Cutting a benzenoid C₃₀H₁₆ hydrocarbon of eight rings into fragments: lower bounds in the Hubbard model

The molecule is C₃₀H₁₆, with the SMILES c1ccc2c(c1)cc1cc3ccc4c5ccccc5cc5cc6ccc2c1c6c3c54. Its 30 carbons, numbered in that order, have one π orbital each, and the 37 bonds are 1–2–3–4–5–6, 7–8–…–30, 1–6, 4–26, 5–7, 8–27, 10–29, 13–30, 14–19, 21–30 and 23–28. The Hamiltonian is H = −t Σ hᵢⱼ + U Σ nᵢ↑nᵢ↓, where hᵢⱼ = Σσ (c†ᵢσ cⱼσ + h.c.) hops along a bond. Here t = 1 and U = 2, so energies are in units of t.

We bound E₀, the lowest energy of this finite lattice model with 30 π electrons, using interacting pieces of at most six atoms.

Bounds are rounded outwards (lower ones down, upper ones up, after a tiny safety margin that can shift even round values), unless marked “about”. Gaps and percentages come from the printed numbers.

From above, the best determinant found, which breaks spin symmetry with |n↑ − n↓| up to 0.37, gives −27.716 and a matrix-product state of bond dimension 300 gives E₀ ≤ −29.499, with a hopping energy of −40.7. For a lower bound, put xᵢ = nᵢ − 1 and qᵢ = xᵢ²/2. Since Σxᵢ = 0, the on-site terms equal 2Σqᵢ. If H is cut into pieces, E₀ is at least the sum of their lowest eigenvalues, each taken over all electron numbers N and spins S (Anderson's bound).

Start with the hexagons. Each term is shared equally among those of the eight pieces that contain it. Like pieces share a row.

piece | how many | N, S | energy ≥
−(h₁₂ + h₁₆ + h₂₃ + h₃₄ + h₅₆) − (1/2)h₄₅ + 2(q₁ + q₂ + q₃ + q₆) + q₄ + q₅ | 2 | 6, 0 | −5.221
−(1/2)(h₄₅ + h₈,₂₇ + h₂₆,₂₇) − (h₄,₂₆ + h₅₇ + h₇₈) + q₄ + q₅ + q₈ + q₂₆ + 2q₇ + (2/3)q₂₇ | 2 | 6, 0 | −4.639
−(h₈₉ + h₉,₁₀) − (1/2)(h₈,₂₇ + h₁₀,₂₉ + h₂₇,₂₈ + h₂₈,₂₉) + q₈ + q₁₀ + 2q₉ + (2/3)(q₂₇ + q₂₈ + q₂₉) | 2 | 6, 0 | −4.013
−(h₁₀,₁₁ + h₁₁,₁₂ + h₁₂,₁₃) − (1/2)(h₁₀,₂₉ + h₁₃,₃₀ + h₂₉,₃₀) + q₁₀ + q₁₃ + 2(q₁₁ + q₁₂) + (2/3)(q₂₉ + q₃₀) | 2 | 6, 0 | −4.435

So E₀ ≥ −2×5.221 − 2×4.639 − 2×4.013 − 2×4.435 = −36.616. The pieces' ground states disagree: ⟨h₂₇,₂₈⟩ is 1.34 in {8, 9, 10, 27, 28, 29} but 1.55 in {23, 24, 25, 26, 27, 28} (the symmetry-averaged trial state has 1.03), and ⟨q₄⟩ is 0.193 in {1, 2, 3, 4, 5, 6} but 0.204 in {4, 5, 7, 8, 26, 27} (the trial state has 0.197). Moving a little of a term to the piece where it contributes the higher energy raises the sum.

The next table tunes the shares, then adds a free-electron piece that spans the whole graph (its minimum is −Σ|one-electron levels|), and then lets overlapping pieces trade terms Sᵢ·Sⱼ, xᵢxⱼ and longer hops that cancel in the sum.

pieces | how many | atoms in each | equal | tuned | free piece | trades | gap/hopping energy | seconds
bonds | 37 | 2 | −60.54 | −60.51 | −39.37 | −39.37 | 24% | 2.9
stars (an atom and its neighbours) | 30 | 3–4 | −36.84 | −33.77 | −33.55 | −33.47 | 9.8% | 4.3
connected triples | 58 | 3 | −41.46 | −39.47 | −35.39 | −35.28 | 14% | 14
hexagons | 8 | 6 | −36.62 | −36.50 | −33.78 | −33.54 | 9.9% | 11
connected sets of four | 106 | 4 | −41.83 | −33.58 | −33.33 | −32.36 | 7.0% | 89
bonds with all their neighbours | 37 | 4–6 | −36.90 | −33.15 | −32.91 | −31.10 | 3.9% | 99

For the bonds with all their neighbours, the three steps remove 51%, 3% and 24% of the equal shares' gap. The stars end above the hexagons, although the latter have up to six atoms. Without the free piece, the tuned bonds do worse than simply dropping U, which gives about −42.65.

Here is a whole certificate on the stars, with the shares from the column “free piece” rounded. Copies are images under the twofold symmetry of H. A piece's slack is its mean in the symmetry-averaged trial state less its bound.

piece | copies | N, S | energy ≥ | slack
−0.4(h₁₂ + h₂₃) − 0.1q₁ + 2q₂ + 0.4q₃ | 2 | 3, 1/2 | −0.696 | 0.112
−0.5h₁₂ − 0.6h₁₆ + 2q₁ − 0.2q₂ + 0.7q₆ | 2 | 3, 1/2 | −1.059 | 0.114
−0.3h₁₆ − 0.2h₅₆ + 0.1q₁ + 1.2q₆ | 2 | 3, 1/2 | −0.464 | 0.075
−0.4h₂₃ − 0.3h₃₄ + 0.2q₂ + 1.5q₃ − 0.1q₄ | 2 | 2, 0 or 4, 0 | −0.685 | 0.101
−0.4h₃₄ − 0.3(h₄₅ + h₄,₂₆) + 0.1q₃ + 2.1q₄ | 2 | tie, 3 to 5 electrons | −0.739 | 0.145
−0.4h₄₅ − 0.5h₅₆ − 0.7h₅₇ + 2q₅ + 0.1q₆ + 1.1q₇ | 2 | 4, 1 | −1.289 | 0.207
−0.4(h₄,₂₆ + h₂₅,₂₆ + h₂₆,₂₇) + 2.1q₂₆ | 2 | tie, 2 to 6 electrons | −0.957 | 0.156
0.1q₇ | 2 | 1, 1/2 | −0.001 | 0.018
−0.7(h₇₈ + h₈₉) − 0.4h₈,₂₇ + 0.8q₇ + 2q₈ + 0.6q₉ − 0.1q₂₇ | 2 | 3, 1/2 or 5, 1/2 | −1.523 | 0.242
0.3q₉ | 2 | 1, 1/2 | −0.001 | 0.053
−0.3(h₈,₂₇ + h₂₆,₂₇ + h₂₇,₂₈) + 2.1q₂₇ | 2 | tie, 2 to 6 electrons | −0.640 | 0.141
−0.7h₉,₁₀ − 0.4(h₁₀,₁₁ + h₁₀,₂₉) + 1.1q₉ + 2.1q₁₀ | 2 | tie, 3 to 5 electrons | −1.181 | 0.181
−0.3(h₁₀,₁₁ + h₁₁,₁₂) − 0.1q₁₀ + 1.5q₁₁ + 0.3q₁₂ | 2 | 3, 1/2 | −0.526 | 0.107
−0.3(h₁₀,₂₉ + h₂₈,₂₉) − 0.4h₂₉,₃₀ + 2q₂₉ | 2 | tie, 2 to 6 electrons | −0.769 | 0.150
−0.5h₁₁,₁₂ − 0.3h₁₂,₁₃ + 0.5q₁₁ + 1.7q₁₂ − 0.1q₁₃ | 2 | 2, 0 or 4, 0 | −0.761 | 0.111
−0.1(h₁₂ + h₁₆ + h₁₆,₁₇ + h₁₇,₁₈) − 0.2(h₂₃ + h₁₁,₁₂ + h₁₅,₁₆ + h₂₄,₂₅) − 0.3(h₃₄ + h₄₅ + h₄,₂₆ + h₅₆ + h₅₇ + h₇₈ + h₈₉ + h₈,₂₇ + h₉,₁₀ + h₁₀,₁₁ + h₁₀,₂₉ + h₁₂,₁₃ + h₁₃,₁₄ + h₁₃,₃₀ + h₁₄,₁₅ + h₁₄,₁₉ + h₁₈,₁₉ + h₁₉,₂₀ + h₂₀,₂₁ + h₂₁,₂₂ + h₂₁,₃₀ + h₂₂,₂₃ + h₂₃,₂₄ + h₂₃,₂₈ + h₂₅,₂₆ + h₂₆,₂₇ + h₂₇,₂₈ + h₂₉,₃₀) − 0.4h₂₈,₂₉ | 1 | free | −11.297 | 0.550

So E₀ ≥ −2×0.696 − 2×1.059 − 2×0.464 − 2×0.685 − 2×0.739 − 2×1.289 − 2×0.957 − 2×0.001 − 2×1.523 − 2×0.001 − 2×0.640 − 2×1.181 − 2×0.526 − 2×0.769 − 2×0.761 − 11.297 = −33.879. The slacks of all copies add up to 4.376, which is this certificate's gap up to rounding, and 13% of that lies in the free piece. The best entry in the table of all the cuts gives −31.10 ≤ E₀ ≤ −29.499.